Conserved strings in an Ising model with transverse fields on some sites on the complete bipartite graph of 2 + 3 sites

Each site has a spin ½ with Pauli matrices X, Y, Z, and a string is a product of these. Find the lowest eigenvalue E₀, and the next, of
  (a) H = −2Z₁Z₃ − 2Z₁Z₄ − 2Z₁Z₅ − Z₂Z₃ − Z₂Z₄ − Z₂Z₅ − X₄
  (b) H = 2Z₁Z₃ + 2Z₁Z₄ + 2Z₁Z₅ + 2Z₂Z₃ + 2Z₂Z₄ + 2Z₂Z₅ − X₃

Lower bounds are rounded down. Percentages come from the rounded numbers as printed.

(a) A sum Σ aP of mutually anticommuting strings squares to Σ a², so it is at least −√(Σ a²). Splitting the terms into such groups,
  −X₄ − 2Z₁Z₄ ≥ −√(1 + 4) = −√5
  −2Z₁Z₃ − Z₂Z₃ − Z₂Z₄ − 2Z₁Z₅ − Z₂Z₅ ≥ −7 (term by term)
and E₀ ≥ −7 − √5 ≥ −9.2361.

The independent strings q₁ = Z₁Z₂, q₂ = Z₁Z₃ and q₃ = Z₁Z₅ commute with each other and with every term, so each can be set to ±1. Since Z₂Z₄ = q₁·Z₁Z₄, Z₁Z₃ = q₂, Z₁Z₅ = q₃, Z₂Z₃ = q₁q₂, Z₂Z₅ = q₁q₃,
  H = −2q₂ − 2q₃ − q₁q₂ − q₁q₃ + (−2 − q₁)Z₁Z₄ − X₄.
Here Z₁Z₄ and X₄ anticommute. In a sector their sum is traceless, and gives a square root with either sign.

Each row is a sector. Its lowest level is the constant, if any, minus the length of each vector of coefficients.
q₁ q₂ q₃ | constant | coefficients of Z₁Z₄, X₄ | lowest level
+ + + | −6 | (−3, −1) | −6 − √10 ≈ −9.162
+ + − | 0 | (−3, −1) | −√10 ≈ −3.162
+ − + | 0 | (−3, −1) | −√10 ≈ −3.162
+ − − | 6 | (−3, −1) | 6 − √10 ≈ 2.838
− + + | −2 | (−1, −1) | −2 − √2 ≈ −3.414
− + − | 0 | (−1, −1) | −√2 ≈ −1.414
− − + | 0 | (−1, −1) | −√2 ≈ −1.414
− − − | 2 | (−1, −1) | 2 − √2 ≈ 0.586

Each choice of the q's and of the roots' signs holds two states. So E₀ = −6 − √10 ≈ −9.1623, with two states. The next level is −2 − √2, and the gap is 4 − √2 + √10 ≈ 5.7481. The first bound was 0.81% too low.

(b) Grouping the terms,
  −X₃ + 2Z₁Z₃ ≥ −√(1 + 4) = −√5
  2Z₂Z₃ + 2Z₁Z₄ + 2Z₂Z₄ + 2Z₁Z₅ + 2Z₂Z₅ ≥ −10 (term by term)
and E₀ ≥ −10 − √5 ≥ −12.2361.

The independent strings q₁ = Z₁Z₂, q₂ = Z₁Z₄ and q₃ = Z₁Z₅ commute with each other and with every term, so each can be set to ±1. Since Z₂Z₃ = q₁·Z₁Z₃, Z₁Z₄ = q₂, Z₁Z₅ = q₃, Z₂Z₄ = q₁q₂, Z₂Z₅ = q₁q₃,
  H = 2q₂ + 2q₃ + 2q₁q₂ + 2q₁q₃ + (2 + 2q₁)Z₁Z₃ − X₃.
Here Z₁Z₃ and X₃ anticommute. In a sector their sum is traceless, and gives a square root with either sign.

q₁ q₂ q₃ | constant | coefficients of Z₁Z₃, X₃ | lowest level
+ + + | 8 | (4, −1) | 8 − √17 ≈ 3.877
+ + − | 0 | (4, −1) | −√17 ≈ −4.123
+ − + | 0 | (4, −1) | −√17 ≈ −4.123
+ − − | −8 | (4, −1) | −8 − √17 ≈ −12.123
− + + | 0 | (0, −1) | −1
− + − | 0 | (0, −1) | −1
− − + | 0 | (0, −1) | −1
− − − | 0 | (0, −1) | −1

Each choice of the q's and of the roots' signs holds two states. So E₀ = −8 − √17 ≈ −12.1231, with two states. The next level is −√17, and the gap is 8. The first bound was 0.93% too low.